The best shape of cluster for the ionic t–V model on the square-kagome lattice at n = 1/2

Spinless fermions move on an infinite two-dimensional lattice with sites A, B, C, D, E and F in each cell. Each cell's bonds, with the far end's cell offset in brackets, are of two types:
  α: A–B, A–C, B–D, C–D
  β: A–E, A–F, B–E, C–F, E–C(1,0), E–D(1,0), F–B(0,1), F–D(0,1)
Each site has four bonds.

  H = Σ_bonds [−t T_ij + V q_i q_j] + Σ_sites ε q_i,

with T_ij = c†_i c_j + h.c. and q_i = n_i − ½. Here t = 1 and V = 2; ε = 1 on A, B, C and D; ε = −1 on E and F. There are n = 1/2 fermions per site, or 3 per cell, and e is the ground-state energy per site.

Which of these clusters of six sites gives the highest lower bound on e? Sites are named by position, so B10 is site B of cell (1,0).
  (a) A00 E00 A10 C10 E10 C20
  (b) A00 B00 E00 F00 B01 E01
  (c) A00 E00 A10 B10 C10 E10
  (d) A00 B00 E00 F00 B01 C10
  (e) A00 B00 C00 E00 F00 B01
  (f) A00 B00 C00 D00 E00 C10
  (g) E01 F10 A11 B11 D11 E11
  (h) E00 A10 B10 C10 D10 E10
  (i) A00 B00 C00 D00 E00 F00

Bounds are rounded outwards (lower ones down, upper ones up). Gaps come from the printed numbers.

Averaging a ground state over the lattice's symmetries keeps its energy and gives equivalent terms equal means. The equivalent sites are A ~ B ~ C ~ D and E ~ F. So if a cluster operator h has the same total coefficient, for each type of term, as one cell of H − μ Σ q_i, then 6e = ⟨h⟩, which is at least the lowest level λ of h over all sectors of particle number. Each bound has its own best μ, and a cluster's means refer to a mixture of the lowest states of h with the right density. A cell has four α bonds and eight β bonds, so with the sites numbered as listed, equal weights are:
cluster | bonds | shape | weight of a bond (α, β) | of a site (A, E)
(a) | α 34, β 12 24 35 56 | path | 4, 2 | 1, 1
(b) | α 12, β 13 14 23 45 56 | triangle, three dangling sites | 4, 8/5 | 4/3, 2/3
(c) | α 34 35, β 12 25 36 46 | triangle, three dangling sites | 2, 2 | 1, 1
(d) | α 12, β 13 14 23 36 45 | triangle, three dangling sites | 4, 8/5 | 1, 1
(e) | α 12 13, β 14 15 24 35 56 | two triangles, one dangling site | 2, 8/5 | 1, 1
(f) | α 12 13 24 34, β 15 25 56 | triangle, 4-ring, one dangling site | 1, 8/3 | 4/5, 2
(g) | α 34 45, β 15 24 25 36 46 | two triangles, one dangling site | 2, 8/5 | 4/3, 2/3
(h) | α 23 24 35 45, β 14 15 26 36 | two triangles, 4-ring | 1, 2 | 1, 1
(i) | α 12 13 24 34, β 15 16 25 36 | two triangles, 4-ring | 1, 2 | 1, 1

Upper bounds come from trial states. Uncorrelated sites, filled at random so as to minimize just the on-site terms, have energy −7/12. A Hartree–Fock state with about equal densities on equivalent sites gives e ≤ −1.1734. Separate strips holding 11/12 of the bonds, in matrix-product states of bond dimension 50, give e ≤ −1.1640. A gap is the distance from a lower bound to −1.1734, relative to the energy −7/12 + 1.1734 ≈ 0.5901 gained over the uncorrelated sites.

Each bound is at its best μ. N lists the particle numbers in one optimal mixture, with uncertified probabilities.
cluster | equal weights | optimized weights | gap | N | seconds
(a) | −2.1671 | −1.9007 | 123% | 3 | <0.1
(b) | −1.8119 | −1.4715 | 51% | 2 (0.04), 3 (0.54), 4 (0.42) | 0.2
(c) | −1.7394 | −1.4101 | 40% | 2 (0.14), 3 (0.72), 4 (0.14) | 0.2
(d) | −1.9548 | −1.4715 | 51% | 3 (0.99), others (0.01) | 0.2
(e) | −1.5403 | −1.3668 | 33% | 2 (0.04), 3 (0.92), 4 (0.04) | 0.2
(f) | −1.5665 | −1.3659 | 33% | 2 (0.30), 3 (0.70) | 0.1
(g) | −1.4991 | −1.3664 | 33% | 3 (0.62), 4 (0.38) | 0.2
(h) | −1.5485 | −1.3780 | 35% | 3 | <0.1
(i) | −1.6517 | −1.3644 | 32% | 3 | 0.1

Cluster (i) is best after optimization, while with equal weights (g) is best. Reweighting helps (d) most, by 0.4833.

The weights of (a), at μ = 0.29, round to
  h = −4 T_34 − 2.01(T_12 + T_56)/2 − 5.99(T_24 + T_35)/2 + 8 q_3 q_4 + 4.18(q_1 q_2 + q_5 q_6)/2 + 11.82(q_2 q_4 + q_3 q_5)/2 − 0.25(q_1 + q_6)/2 + 3.09(q_3 + q_4)/2 − 2.58(q_2 + q_5)/2.
With 0, 1, 2, … fermions the lowest levels are about 5.87, −5.14, −10.81, −11.404, −10.75, −7.22, 6.13. The proved minimum gives e ≥ −11.4042/6 = −1.9007.

The weights of (f), at μ = 1.74, round to
  h = −2.12 T_12 − 1.38(T_13 + T_24)/2 − 0.5 T_34 − 6.98(T_15 + T_25)/2 − 1.02 T_56 + 6.38 q_1 q_2 + 1.63(q_1 q_3 + q_2 q_4)/2 − 0.01 q_3 q_4 + 14.9(q_1 q_5 + q_2 q_5)/2 + 1.1 q_5 q_6 − 3.71(q_1 + q_2)/2 + 0.85(q_3 + q_4)/2 − 0.1 q_6 − 5.48 q_5.
The levels are about 10.22, −7.27, −8.194, −8.197, −8.08, −6.20, 1.78. The proved minimum gives e ≥ −8.1969/6 ≥ −1.3662. A separate certificate, not shown, has less rounded coefficients, and its own minimum over all particle numbers gives −1.3659.

For (i), at μ = 2.38, h is the sum over rows of the coefficient times the average of the operators.
operators | equal share | mean at equal shares (uncertified) | optimized coefficient, rounded
T_ij on α bonds, total −4:
  T_12, T_13 | 1/2 | 0.17 | −3.39
  T_24, T_34 | 1/2 | 0.51 | −0.61
T_ij on β bonds, total −8:
  T_15, T_16 | 1/2 | 0.56 | −3.92
  T_25, T_36 | 1/2 | 0.62 | −4.08
q_i q_j on α bonds, total 8:
  q_1 q_2, q_1 q_3 | 1/2 | 0.07 | 6.99
  q_2 q_4, q_3 q_4 | 1/2 | −0.16 | 1.01
q_i q_j on β bonds, total 16:
  q_1 q_5, q_1 q_6 | 1/2 | −0.15 | 9.7
  q_2 q_5, q_3 q_6 | 1/2 | −0.17 | 6.3
q_i on A, B, C and D, total −5.52:
  q_1 | 1/4 | −0.26 | −3.51
  q_2, q_3 | 1/2 | −0.26 | −2.47
  q_4 | 1/4 | 0.31 | 0.46
The terms that leave no choice add −6.76(q_5 + q_6)/2.
The levels are about 12.14, −2.04, −7.97, −8.186, −7.92, −6.83, −0.14. The proved minimum gives e ≥ −8.1865/6 ≥ −1.3645. A separate certificate with less rounded coefficients gives −1.3644. Equal weights let ⟨q_4⟩ exceed ⟨q_2⟩ by 0.57, and the optimum brings both to about −0.12.

The gap 0.1910 of (i) splits among the terms of H by the difference of their uncertified means:
term | coefficient per site | mean in the bound | in the best trial state | part of the gap
T_ij on α bonds | −2/3 | 0.4924 | 0.4543 | 0.0254
T_ij on β bonds | −4/3 | 0.4278 | 0.2931 | 0.1796
q_i q_j on α bonds | 4/3 | −0.0527 | −0.0212 | 0.0420
q_i q_j on β bonds | 8/3 | −0.0865 | −0.0822 | 0.0115
q_i on A, B, C and D | 2/3 | −0.1236 | −0.1743 | −0.0338
q_i on E and F | −1/3 | 0.2472 | 0.3485 | −0.0338
These approximate parts add up to 0.1909.

Two shapes can share H, each adding its own λ. Pairing (i) with (h) gives −1.3510 and with (f) −1.3562, and pairing it with (a), (b), (c), (d), (e) or (g) gains nothing at this precision.

Result: −1.3510 ≤ e ≤ −1.1734, a gap of 30%. The lower bound comes from pairing (i) with (h), by a separate certificate that is not shown.

With V set to zero, the optimized bounds become (a) −1.3821, (b) −1.1381, (c) −1.0840, (d) −1.1381, (e) −1.0802, (f) −1.0588, (g) −1.0797, (h) −1.0505 and (i) −1.0787, so now (h) is best.